Extending a lower bound as orbitals are added: 6 electrons in 6 orbitals of 1,2,4-triazole with its C1–H6 bond stretched to 1.45 Å

1,2,4-triazole (C₂H₃N₃, SMILES c1nc[nH]n1, with its heavy atoms numbered from the left), with its C1–H6 bond stretched from 1.07 to 1.45 Å. Bond lengths in Å: C1–N2, C3–N4 1.35; N2–C3, C1–N5 1.31. We keep 6 electrons in 6 localized RHF/6-31G* orbitals, and freeze the other 30. Filled in the mean field: 1 = σ(C1–H6), 2 = π(N2–C3), 3 = π(C1–N5). Empty: 4 = π*(N2–C1–N5), 5 = π*(N2–C3–N4), 6 = σ*(C1–H6).

Let a_p and b_p remove an up and a down electron from orbital p, and E_pq = a_p†a_q + b_p†b_q. Then H = Σ h_pq E_pq + ½ Σ (pq|rs) (E_pq E_rs − δ_qr E_ps) is defined by these rounded integrals, with h_pq = h_qp and (pq|rs) = (qp|rs) = (rs|pq). Any others are set to zero. That can drop small repulsion integrals, apart from their mean field, which we add to h. With that and the rounding, this H is only a model of the active space. Energies are in millihartree.
h11 = −2318, h22 = −2031, h33 = −2091, h44 = −1845, h55 = −1442, h66 = −1792, h16 = −278, h23 = −177, h24 = 88, h25 = −132, h34 = 152, h35 = 76, h45 = −46
(11|11) = 595, (11|22) = 255, (11|33) = 317, (11|44) = 370, (11|55) = 206, (11|66) = 574, (22|22) = 493, (22|33) = 283, (22|44) = 339, (22|55) = 422, (22|66) = 258, (33|33) = 486, (33|44) = 453, (33|55) = 284, (33|66) = 318, (44|44) = 480, (44|55) = 302, (44|66) = 371, (55|55) = 468, (55|66) = 210, (66|66) = 597
(13|13) = 12, (14|14) = 25, (16|16) = 164, (23|23) = 20, (24|24) = 51, (25|25) = 99, (34|34) = 121, (35|35) = 31, (36|36) = 8, (45|45) = 39, (46|46) = 19
(11|16) = 24, (11|23) = 46, (11|24) = −47, (11|25) = 28, (11|34) = −78, (11|35) = −26, (11|45) = 16, (22|16) = 54, (22|24) = 65, (22|25) = 64, (22|34) = −42, (22|35) = 26, (22|45) = 63, (33|16) = 77, (33|23) = 19, (33|24) = −48, (33|34) = 56, (33|35) = −57, (33|45) = −34, (44|16) = 102, (44|23) = 33, (44|24) = −38, (44|25) = 40, (44|35) = −47, (55|16) = 38, (55|23) = −28, (55|24) = 48, (55|25) = −19, (55|35) = 44, (55|45) = 19, (66|23) = 45, (66|24) = −46, (66|25) = 28, (66|34) = −77, (66|35) = −25, (66|45) = 16
(12|14) = −8, (13|14) = −16, (13|36) = 9, (13|46) = −13, (14|36) = −12, (14|46) = 20, (16|23) = 18, (16|24) = −20, (16|34) = −34, (16|35) = −8, (23|24) = −16, (23|25) = 20, (23|34) = −29, (23|35) = −11, (24|25) = 31, (24|34) = 8, (24|35) = 16, (24|45) = 26, (25|34) = −12, (25|35) = −22, (25|45) = 38, (34|35) = −24, (34|45) = −41, (35|45) = 11, (36|46) = −11

We have numbered the empty orbitals roughly in order of falling occupation, from a preliminary diagonalization of the whole active space. We begin with orbitals 1 to 5, dropping every term of H that has another, and then bring back orbital 6. H, E₀, the operators and the sums over orbitals always refer to the orbitals kept so far.

E₀ is the lowest energy of this finite-basis H for 6 electrons with total spin 0. ⟨H⟩ is linear in the moments γ_pq = ⟨E_pq⟩ and Γ(pq|rs) = ⟨E_pq E_rs⟩ − δ_qr γ_ps, the spin-free one- and two-electron reduced density matrices (RDMs). As H is real, we can take the state to be real, with γ_pq = γ_qp and Γ(pq|rs) = Γ(rs|pq) = Γ(qp|sr). Minimizing ⟨H⟩ over all values of the moments that meet a chosen set of necessary conditions is a semidefinite program, and gives a lower bound (the variational 2-RDM method, or bootstrap).

Our operators are the excitations E_pq, the triplet excitations M_pq = √6 b_p†a_q, the singlet pairs S_pq = b_q a_p + b_p a_q, the triplet pairs T_pq = √6 a_q a_p, the hole pairs S† and T†, and c_p = √2 a_p and c†. The square roots only clear fractions. Averaging a state over all directions of its spin leaves γ and Γ unchanged, so we always do so, for trial states too. Then γ and Γ determine the averages of our operators' products. Normal ordering gives
⟨E_pq†E_rs⟩ = δ_pr γ_qs + Γ(qp|rs)
⟨M_pq†M_rs⟩ = 3δ_pr γ_qs − Γ(qp|rs) − 2Γ(qs|rp)
⟨S_pq†S_rs⟩ = Γ(pr|qs) + Γ(ps|qr)
⟨T_pq†T_rs⟩ = Γ(pr|qs) − Γ(ps|qr)
For holes, add 2δ_pq w_rs + 2δ_rs w_pq − δ_ps w_rq − δ_rq w_ps to each Γ(pq|rs), where w = δ − γ.

The N-representability conditions that we impose are:
- Sum rules, two for the number of electrons and one for the total spin: Σ γ_pp = 6, Σ_r Γ(pq|rr) = 5γ_pq and Σ_r Γ(pr|rq) = −γ_pq.
- Box bounds: 0 ≤ γ_pp ≤ 2, 0 ≤ Γ(pp|qq) ≤ 4, and any other γ is within ±1 and Γ within ±2.
- ⟨A†A⟩ ≥ 0 for each single operator A above.
- The square O†O has ⟨O†O⟩ ≥ 0 for every real combination O of the operators in a chosen basis, so that their moment matrix ⟨A†B⟩ is positive semidefinite. It has a block for each type of operator, and the constant 1 counts as type E. Complete blocks give the P (S, T), Q (S†, T†) and G (E, M) conditions.

This H is small enough to diagonalize, so we do that first. To make a trial state, we take the main kets of the exact lowest state, and optimize and round their amplitudes. This trial state, which we don't normalize, gives an upper bound. In its kets, pq creates the singlet pair a_p†b_q† + a_q†b_p†, and pp creates a_p†b_p†.
ψ = 200|11 22 33⟩ − 29|11 22 44⟩ − 23|11 33 55⟩ + 9|11 22 45⟩ − 9|11 23 55⟩ − 8|11 33 45⟩ − 7|11 33 44⟩ − 6|11 22 55⟩ − 5|11 24 35⟩ + 5|11 44 55⟩ − 3|11 22 34⟩ − 3|11 25 33⟩ − 3|22 33 44⟩ + 2|11 23 44⟩ + |11 25 34⟩
Its energy is U ≈ −7992.046, and its correlation energy, counted from its first ket, is 42. The orbitals hold 2.00, 1.96, 1.94, 0.05 and 0.05 electrons. By the gap we mean U minus the lower bound, and by a gain or loss a rise or fall of the lower bound. We also solve with complete blocks beforehand, and use that bound and E₀ to judge our progress and decide when to stop.

We start with these operators in the basis:
Complete blocks: E, M, T†
The bound is then −8004.52.

At each step we look for single operators or small groups that would rule out the current minimizer, and shortlist them, mainly by cheap estimates that use ψ. We try each candidate by solving again, and keep the one that raises the bound most per operator. Those that we show or work through are picked afterwards: the winner, and a sample that favours large gains and violations. Choices are made before rounding, and ties or very near ties are broken arbitrarily. Gains, losses and computed bounds follow from the rounded gaps, so a very small gain or loss shows as zero. Moments, matrix entries, weights and other diagnostics are each rounded from unrounded values, so they can disagree in the last digits, or show as zero when small. Numbers are computed in floating point unless they are called proved. Proved bounds are rounded outwards, and the windows between them come from the printed numbers, as do percentages. By the minimizer we mean the optimal moments, taken near their analytic centre if they aren't unique.

If a square averages to −v at the minimizer, forcing it up to zero should raise the bound by about kv²/2, where k is its stiffness. A new operator often gains more than that, since it allows other squares too. One extra solve gives the stiffness of every square: 1/k = gᵀ(∇²Φ)⁻¹g, where g is the gradient of that average with respect to the independent moments, and Φ = −μ Σ log det is the interior-point solver's barrier, summed over the blocks and scalar inequalities, at the central path's point with μ = gap/200.

Step 1. The gap is 12.47. We try 20 candidates, and show 3.
(a) The minimizer has Γ(35|35) = −0.34 (−0.06 in ψ; coefficient 31 in ⟨H⟩, counting every term with this moment), Γ(25|25) = −0.34 (−0.23 in ψ; coefficient 99 in ⟨H⟩), Γ(22|22) = 1.94, Γ(23|23) = 0.00, Γ(33|33) = 1.94 and Γ(55|55) = 0.061. For O = S55 + 0.2 S22 + 0.2 S33,
⟨O†O⟩ = 2Γ(55|55) + 0.08Γ(22|22) + 0.08Γ(33|33) + 0.8Γ(25|25) + 0.8Γ(35|35) + 0.16Γ(23|23) = 0.122 + 0.155 + 0.155 − 0.272 − 0.272 + 0.000 = −0.112, against 0.16 in ψ.
Adding S22, S33 and S55 would give the enlarged matrix the lowest eigenvalue −0.11, whose eigenvector's square has stiffness 460, which suggests a gain of 2.8. They gain 2.57.
(b) The minimizer has Γ(24|24) = −0.34 (−0.07 in ψ; coefficient 51 in ⟨H⟩), Γ(34|34) = −0.34, Γ(44|44) = 0.06 and Γ(45|45) = 0.00. For O = S44 + S55 + 0.3 S22 + 0.3 S33,
⟨O†O⟩ = 2Γ(44|44) + 2Γ(55|55) + 0.18Γ(22|22) + 0.18Γ(33|33) + 4Γ(45|45) + 1.2Γ(24|24) + 1.2Γ(34|34) + 1.2Γ(25|25) + 1.2Γ(35|35) + 0.36Γ(23|23) = 0.94 (diagonal) − 1.63 (cross terms) = −0.69, against 0.16 in ψ.
Adding S22, S33, S44 and S55 would give eigenvalue −0.32 and stiffness 140, so we expect 7.2. They gain 6.80.
Gains from other candidates: S22†, S33†, S44† and S55† → 6.31.
We keep S22, S33, S44 and S55.

The dual solution is a certificate: it writes ⟨H⟩ as the bound plus nonnegative terms, such as weighted squares. A term's slack is its value in ψ, so the slacks add up to the gap and show where the bound, or ψ, falls short. In a tight certificate, an operator's square can therefore have a large weight only if the operator nearly annihilates ψ. A certificate's split into squares isn't unique, so squares that we quote in different places can come from different splits.

Step 2. The gap is 5.67. We try 22 candidates, and show 7.
Slack in each block or other part of the certificate, leaving out any that rounds to zero: single operators 0.1, E 3.1, M 1.7, S 0.5, T† 0.3.
(a) The minimizer has Γ(24|24) = −0.1408 (−0.07 in ψ; coefficient 51 in ⟨H⟩), Γ(34|34) = −0.3121 (−0.281 in ψ; coefficient 121 in ⟨H⟩), Γ(14|14) = −0.0702 (−0.03 in ψ; coefficient 25 in ⟨H⟩), Γ(11|11) = 1.99, Γ(12|12) = 0.00, Γ(13|13) = −0.009, Γ(22|22) = 1.94, Γ(23|23) = −0.008, Γ(33|33) = 1.922 and Γ(44|44) = 0.06253. For O = S44 + 0.16 S33 + 0.07 S22 + 0.04 S11,
⟨O†O⟩ = 2Γ(44|44) + 0.0512Γ(33|33) + 0.0098Γ(22|22) + 0.0032Γ(11|11) + 0.64Γ(34|34) + 0.28Γ(24|24) + 0.16Γ(14|14) + 0.0448Γ(23|23) + 0.0256Γ(13|13) + 0.0112Γ(12|12) = 0.2488 (diagonal) − 0.2510 (cross terms) = −0.0022, against 0.010 in ψ.
Adding S11 would give eigenvalue −0.0051 and stiffness 6700, so we expect 0.09. It gains 0.13.
(b) The minimizer has Γ(35|45) = 0.006 (0.001 in ψ; coefficient 22 in ⟨H⟩) and Γ(25|25) = −0.258 (−0.225 in ψ; coefficient 99 in ⟨H⟩). For A = S34, B = S55 and C = S22,
⟨A†A⟩ = Γ(33|44) + Γ(34|43) = 0.0074
⟨A†B⟩ = 2Γ(35|45) = 0.01291, ⟨B†B⟩ = 2Γ(55|55) = 0.0925
⟨A†C⟩ = 2Γ(23|24) = 0.0085, ⟨B†C⟩ = 2Γ(25|25) = −0.516, ⟨C†C⟩ = 2Γ(22|22) = 3.88
So O = A − 0.6B − 0.08C has ⟨O†O⟩ = −0.00086, against 0.015 in ψ.
Adding S34 would give eigenvalue −0.0062 and stiffness 2300, so we expect 0.04. It gains 0.13.
Gains from other candidates: S23 and S34 → 0.19; S11†, S33† and S44† → 0.49; S11† and S44† → 0.32; S22†, S33†, S44† and S55† → 0.92; S24† and S35† → 0.03.
We keep S22†, S33†, S44† and S55†. To see why S22† and S55† go together, note that S22†|11 33 55⟩ = S55†|11 22 33⟩. These kets have amplitudes −23 and 200 in ψ, so they cancel in S22† + 0.12 S55†. Its square averages to 0.017 in ψ, against 0.069 for S22† alone. The new certificate has S55† in the square of S22† + 0.81 S33† + 0.19 S44† + 0.14 S55†, with weight 14, and its cross terms with S55† supply 6.3 of the coefficient 31 of Γ(35|35) in ⟨H⟩.

With 8 operators added, the gap is 4.75. We stop here, and accept this gap against the 2.905 that complete blocks would leave. We try removing each operator in turn, and drop 15 that add little. We keep these, with a gap of 5.03:
Block E: all but E11, E13, E15, E31 and E51
Block M: all but M11, M12, M21 and M51
Block S: S22, S33, S44, S55
Block S†: S22†, S33†, S44†, S55†
Block T†: T24†, T25†, T34†, T35†

The sum-of-squares certificate for the conditions that we chose, rounded to rational numbers and verified in exact arithmetic, proves E₀ ≥ −7997.08.

With the trial state, we have proved −7997.08 ≤ E₀ ≤ −7992.04, a window of 5.04, or 12% of ψ's correlation energy. Our earlier diagonalization gave E₀ ≈ −7992.46, so the lower bound is off by 4.62 and the upper by 0.42.

Now bring back orbital 6, σ*(C1–H6). That can lower E₀, so the last lower bound need not hold.

As before, we first diagonalize H, solve with complete blocks, and make a trial state:
ψ = 200|11 22 33⟩ − 29|11 22 44⟩ − 29|22 33 66⟩ − 23|11 33 55⟩ + 9|11 22 45⟩ − 9|11 23 55⟩ − 8|11 33 45⟩ − 7|11 33 44⟩ − 6|11 22 55⟩ − 5|11 24 35⟩ + 5|11 44 55⟩ − 5|13 22 46⟩ + 5|22 44 66⟩ − 3|11 22 34⟩ − 3|11 25 33⟩ − 3|22 33 44⟩ + 3|33 55 66⟩ + 2|11 23 44⟩ + 2|11 25 44⟩ + 2|16 24 33⟩ + |11 25 34⟩ − |22 45 66⟩ + |23 55 66⟩ + |24 35 66⟩ + |33 45 66⟩
Its energy is U ≈ −8019.071, and its correlation energy, counted from its first ket, is 69. The orbitals hold 1.96, 1.96, 1.94, 0.06, 0.05 and 0.04 electrons, each rounded separately.

With the basis that we have, the bound is −10220.

No operator in the basis acts on the new orbital yet. So for as long as box bounds account for over 30% of the gap, we try whole classes of operators that do, and keep the class that gains most per operator if it closes at least a fifth of the gap. The gap is 2201.
Terms with most slack, taking at most one from each block: 164(2 + Γ(16|16)) has 282; 111(2 − Γ(16|66)) has 222.
The off-diagonal moments that lower the minimizer's energy most, relative to ψ, are γ16 = 0.80 (0.00 in ψ; coefficient −556 in ⟨H⟩), Γ(16|44) = −2 (0.00 in ψ; coefficient 204 in ⟨H⟩) and Γ(16|33) = −2 (0.00 in ψ; coefficient 154 in ⟨H⟩).
add | gain
E16, E26, E36, E46, E56 | 1498
E16, E26, E36, E46, E56, E61, E62, E63, E64, E65, E66 | 1991
E61, E62, E63, E64, E65 | 1296
M16, M26, M36, M46, M56 | 1254
M16, M26, M36, M46, M56, M61, M62, M63, M64, M65, M66 | 1967
M61, M62, M63, M64, M65 | 1248
S16, S26, S36, S46, S56, S66 | 416
S16†, S26†, S36†, S46†, S56†, S66† | 290
T16, T26, T36, T46, T56 | 24
T16†, T26†, T36†, T46†, T56† | 15
We keep E16, E26, E36, E46 and E56.

The gap is 703.
Slack by part: box bounds 660, single operators 8, E 31, M 4.
Terms with most slack: 164(2 + Γ(16|16)) has 282; 48(2 − Γ(16|66)) has 96.
Off the diagonal, the energy is lowered most by Γ(16|16) = −2 (−0.28 in ψ; coefficient 164 in ⟨H⟩), Γ(11|24) = 2.00 (0.00 in ψ; coefficient −94 in ⟨H⟩) and Γ(11|23) = −1.97 (0.02 in ψ; coefficient 92 in ⟨H⟩).
add | gain
E61, E62, E63, E64, E65 | 388
E61, E62, E63, E64, E65, E66 | 493
M16, M26, M36, M46, M56 | 188
M16, M26, M36, M46, M56, M61, M62, M63, M64, M65, M66 | 665
M61, M62, M63, M64, M65 | 174
S16, S26, S36, S46, S56, S66 | 189
S16†, S26†, S36†, S46†, S56†, S66† | 152
T16, T26, T36, T46, T56 | 8
T16†, T26†, T36†, T46†, T56† | 58
We keep E61, E62, E63, E64, E65 and E66.

The gap is 209.5.
Terms with most slack: 26(2 − Γ(13|64)) has 52; 26(2 − Γ(13|46)) has 51; 18(2 + Γ(13|63)) has 36.
Off the diagonal, the energy is lowered most by Γ(13|64) = 2 (0.00 in ψ; coefficient −26 in ⟨H⟩), Γ(13|46) = 2 (0.03 in ψ; coefficient −26 in ⟨H⟩), Γ(16|16) = −0.53 (−0.28 in ψ; coefficient 164 in ⟨H⟩) and Γ(13|36) = −2 (0.00 in ψ; coefficient 18 in ⟨H⟩).
add | gain
M16, M26, M36, M46, M56 | 175.2
M16, M26, M36, M46, M56, M61, M62, M63, M64, M65, M66 | 190.5
M61, M62, M63, M64, M65 | 155.5
S16, S26, S36, S46, S56, S66 | 34.0
S16†, S26†, S36†, S46†, S56†, S66† | 36.0
T16, T26, T36, T46, T56 | 0.0
T16†, T26†, T36†, T46†, T56† | 52.8
We keep M16, M26, M36, M46 and M56.

Step 1. The gap is 34.3. We try 29 candidates, and show 12.
Terms with most slack: the square of E16 + 0.28 E61 − 0.23 E34 + 0.14 E44 + … with weight 290 has 10; the square of M16 − 0.09 M33 − 0.08 M24 + 0.06 M43 + … with weight 57 has 8.
(a) The minimizer has Γ(16|16) = −0.53 (−0.28 in ψ; coefficient 164 in ⟨H⟩), Γ(11|11) = 1.86 and Γ(66|66) = 0.00. For O = S66 + 0.3 S11,
⟨O†O⟩ = 2Γ(66|66) + 0.18Γ(11|11) + 1.2Γ(16|16) = 0.00 + 0.33 − 0.64 = −0.31, against 0.095 in ψ.
Adding S11 and S66 would give eigenvalue −0.53 and stiffness 4.2, so we expect 0.6. They gain 14.0, and separately they gain 1.7 and 2.0.
(b) The minimizer has Γ(11|66) = 0.07 (0.00 in ψ), γ11 = 1.92, γ66 = 0.08 and Γ(16|61) = 0.07. For O = M16 − 0.3 M61,
⟨O†O⟩ = [3γ66 − 2Γ(11|66) − Γ(16|61)] + 0.09[3γ11 − 2Γ(11|66) − Γ(16|61)] + 1.8Γ(16|16) = 0.03 + 0.50 − 0.95 = −0.42, against 0.15 in ψ.
Adding M61 would give eigenvalue −0.43 and stiffness 140, so we expect 13. It gains 14.8.
(c) The minimizer has γ22 = 1.944 (1.958 in ψ) and Γ(26|62) = −0.073 (−0.043 in ψ; coefficient 0 in ⟨H⟩). For A = M22, B = M23, C = M45 and D = M66,
⟨A†A⟩ = 3γ22 − 3Γ(22|22) = 0.0173
⟨A†B⟩ = 3γ23 − 3Γ(22|23) = 0.0298, ⟨B†B⟩ = 3γ33 − 2Γ(22|33) − Γ(23|32) = 0.093
⟨A†C⟩ = −Γ(22|45) − 2Γ(24|52) = 0.0103, ⟨B†C⟩ = −Γ(23|54) − 2Γ(24|53) = −0.025, ⟨C†C⟩ = 3γ55 − 2Γ(44|55) − Γ(45|54) = 0.085
⟨A†D⟩ = −Γ(22|66) − 2Γ(26|62) = 0.037, ⟨B†D⟩ = −Γ(23|66) − 2Γ(26|63) = −0.017, ⟨C†D⟩ = −Γ(45|66) − 2Γ(46|65) = −0.011, ⟨D†D⟩ = 3γ66 − 3Γ(66|66) = 0.22
So O = A − 0.4B − 0.3C − 0.2D has ⟨O†O⟩ = −0.0062, against 0.025 in ψ.
Adding M66 would give eigenvalue −0.022 and stiffness 190, so we expect less than 0.1. It gains 0.2.
Gains from other candidates: M11 → 0.2; M64 → 0.2; S34 → 0.2; S66 → 2.0; S11† and S66† → 14.3; S25† → 0.2; S34† → 0.1; T14 and T36 → 0.3; T16† → 1.7.
We keep M61, which moves an electron from σ(C1–H6) to σ*(C1–H6) and flips its spin. Note that M16|22 33 66⟩ = −M61|11 22 33⟩. These kets have amplitudes −29 and 200 in ψ, so they cancel in M16 − 0.14 M61. Its square averages to 0.0043 in ψ, against 0.13 for M16 alone. The new certificate has M61 in the square of M16 − 0.18 M61 − 0.09 M24 − 0.09 M33 + …, with weight 54, and its cross terms with M61 supply 57 of the coefficient 164 of Γ(16|16) in ⟨H⟩.

Step 2. The gap is 19.52. We try 30 candidates, and show 13.
(a) The minimizer has Γ(36|36) = −0.31 (0.00 in ψ; coefficient 8 in ⟨H⟩), Γ(14|14) = −0.30 (−0.03 in ψ; coefficient 25 in ⟨H⟩), Γ(11|11) = 1.93, Γ(13|13) = 0.00, Γ(16|16) = −0.34, Γ(33|33) = 1.91, Γ(34|34) = −0.33, Γ(44|44) = 0.07, Γ(46|46) = −0.01 and Γ(66|66) = 0.07. For O = S44 + S66 + 0.3 S11 + 0.3 S33,
⟨O†O⟩ = 2Γ(44|44) + 2Γ(66|66) + 0.18Γ(11|11) + 0.18Γ(33|33) + 4Γ(46|46) + 1.2Γ(14|14) + 1.2Γ(34|34) + 1.2Γ(16|16) + 1.2Γ(36|36) + 0.36Γ(13|13) = 0.97 (diagonal) − 1.58 (cross terms) = −0.61, against 0.18 in ψ.
Adding S11 and S66 would give eigenvalue −0.30 and stiffness 2.6, so we expect 0.12. They gain 4.77, and separately they gain 1.63 and 1.02.
(b) The minimizer has Γ(13|64) = 0.08 (0.00 in ψ; coefficient −26 in ⟨H⟩), Γ(14|63) = −0.04 (0.00 in ψ; coefficient −24 in ⟨H⟩), Γ(11|66) = 0.00, Γ(16|61) = 0.00, Γ(33|44) = 0.01 and Γ(34|43) = 0.00. For O = T16 − T34,
⟨O†O⟩ = [Γ(11|66) − Γ(16|61)] + [Γ(33|44) − Γ(34|43)] − 2[Γ(13|64) − Γ(14|63)] = 0.00 + 0.01 − 0.24 = −0.23, against 0.025 in ψ.
Adding T16 and T34 would give eigenvalue −0.12 and stiffness 260, so we expect 1.9. They gain 1.54.
(c) The minimizer has Γ(46|64) = −0.06 (0.00 in ψ; coefficient 19 in ⟨H⟩), γ33 = 1.92, γ66 = 0.07 and Γ(13|31) = −1.92. For O = E13 − E46,
⟨O†O⟩ = [γ33 + Γ(13|31)] + [γ66 + Γ(46|64)] − 2Γ(13|64) = 0.000 + 0.010 − 0.160 = −0.150, against 0.087 in ψ.
Adding E13 would give eigenvalue −0.14 and stiffness 56, so we expect 0.55. It gains 4.63.
Gains from other candidates: E31 → 4.33; M11 → 0.39; M12 → 0.04; M64 → 0.06; M65 → 0.00; S11† → 0.31; S11† and S66† → 3.93; S16†, S23† and S34† → 0.80; S66† → 0.45; T16† → 1.78.
We keep E13, which moves an electron from π(C1–N5) to σ(C1–H6). Since E13 puts an electron into the nearly full σ(C1–H6), it nearly annihilates ψ, and its square averages to only 0.045 there. The new certificate has E13 in the square of E13 − 0.82 E64 − 0.38 E14 − 0.35 E46 + …, with weight 40, and its cross terms with E13 supply −31 of the coefficient −32 of Γ(13|41) in ⟨H⟩.

Step 3. The gap is 14.89. We try 30 candidates, and show 12.
Terms with most slack: the square of E14 − 0.75 E13 + 0.58 E64 + 0.42 E46 + … with weight 40 has 2.8; the square of M14 − 0.53 M13 + 0.47 M31 − 0.18 M46 + … with weight 8.0 has 1.6.
(a) The minimizer has Γ(14|51) = −0.010 (0.005 in ψ; coefficient 0 in ⟨H⟩), Γ(11|45) = −0.030 (−0.010 in ψ; coefficient 32 in ⟨H⟩), γ11 = 1.944 (1.956 in ψ), γ44 = 0.07, γ55 = 0.059, Γ(11|11) = 1.944, Γ(44|55) = 0.051, Γ(45|45) = 0.016 and Γ(45|54) = −0.01. For O = M11 − 0.5 M45 − 0.4 M54,
⟨O†O⟩ = [3γ11 − 3Γ(11|11)] + 0.25[3γ55 − 2Γ(44|55) − Γ(45|54)] + 0.16[3γ44 − 2Γ(44|55) − Γ(45|54)] + 1.8[Γ(11|45) + 2Γ(14|51)] − 1.2Γ(45|45) = 0.000 + 0.021 + 0.019 − 0.090 − 0.019 = −0.069, against 0.042 in ψ.
Adding M11 would give eigenvalue −0.10 and stiffness 58, so we expect 0.29. It gains 0.37.
(b) The minimizer has Γ(14|14) = −0.30 (−0.03 in ψ; coefficient 25 in ⟨H⟩) and Γ(36|36) = −0.26 (0.00 in ψ; coefficient 8 in ⟨H⟩). For A = S11†, B = S33†, C = S44† and D = S66†,
⟨A†A⟩ = 4 − 4γ11 + 2Γ(11|11) = 0.11
⟨A†B⟩ = 2Γ(13|13) = −0.05, ⟨B†B⟩ = 4 − 4γ33 + 2Γ(33|33) = 0.13
⟨A†C⟩ = 2Γ(14|14) = −0.59, ⟨B†C⟩ = 2Γ(34|34) = −0.66, ⟨C†C⟩ = 4 − 4γ44 + 2Γ(44|44) = 3.84
⟨A†D⟩ = 2Γ(16|16) = −0.64, ⟨B†D⟩ = 2Γ(36|36) = −0.53, ⟨C†D⟩ = 2Γ(46|46) = 0.02, ⟨D†D⟩ = 4 − 4γ66 + 2Γ(66|66) = 3.87
So O = A + 0.9B + 0.3C + 0.3D has ⟨O†O⟩ = −0.56, against 0.20 in ψ.
Adding S11† and S66† would give eigenvalue −0.28 and stiffness 53, so we expect 2.1. They gain 3.39, and separately they gain 0.68 and 0.27.
Gains from other candidates: E15 → 0.08; E31 → 0.71; M12 → 0.08; M51 → 0.01; M64 → 0.01; M66 → 0.37; S11 → 1.60; S24 and S35 → 0.19; S34 and S35 → 0.18; S11† → 0.68.
We keep S11† and S66†. Note that S11†|22 33 66⟩ = S66†|11 22 33⟩. These kets have amplitudes −29 and 200 in ψ, so they cancel in S11† + 0.14 S66†. Its square averages to 0.0014 in ψ, against 0.083 for S11† alone. The new certificate has S66† in the square of S11† + 0.16 S66† + 0.13 S33† + 0.08 S44† + …, with weight 60, and its cross terms with S66† supply 39 of the coefficient 164 of Γ(16|16) in ⟨H⟩.

With 20 operators added, the gap is 11.50. We stop here, and accept this gap against the 7.18 that complete blocks would leave. We try removing each operator in turn, and drop 10 that add little. We keep these, with a gap of 12.12:
Block E: all but E11, E15, E26, E31, E51, E56, E62 and E65
Block M: all but M11, M12, M15, M21, M26, M32, M41, M46, M51, M56, M62, M63, M64, M65 and M66
Block S: S22, S33, S44, S55
Block S†: S11†, S22†, S33†, S44†, S55†, S66†
Block T†: T24†, T25†, T34†, T35†

The sum-of-squares certificate for the conditions that we chose, rounded to rational numbers and verified in exact arithmetic, proves E₀ ≥ −8031.20. These are some of its main squares:
weight | operator | slack
377 | E55 + 0.96 E22 + 0.58 E33 − 3.09 + … | 0.6
272 | E16 + 0.2 E44 + 0.17 E61 − 0.36 + … | 1.2
183 | E34 + 0.48 E33 + 0.31 E44 − 0.62 + … | 0.9
161 | E25 + 0.47 E24 + 0.24 E22 − 0.48 + … | 0.8
72 | E33 + 0.85 E44 − 0.69 E24 − 1.94 + … | 0.6
The sum E22 + E55 counts the electrons in π(N2–C3) and π*(N2–C3–N4) together, and that number fluctuates much less than its parts: its variance is 0.019 in ψ, against 0.079 for E55 alone.

With the trial state, we have proved −8031.20 ≤ E₀ ≤ −8019.07, a window of 12.13, or 18% of ψ's correlation energy. Our earlier diagonalization gave E₀ ≈ −8020.07, so the lower bound is off by 11.13 and the upper by 1.00.

Here is a summary, with the gaps that complete blocks would leave, alone and with the T1 and T2 conditions (⟨O†O + OO†⟩ ≥ 0 for every cubic O):
orbitals | operators kept | gap | with P, Q and G | with T1 and T2 too
5 | 54 | 5.03 | 2.905 | 0.411
6 | 64 | 12.12 | 7.18 | 1.101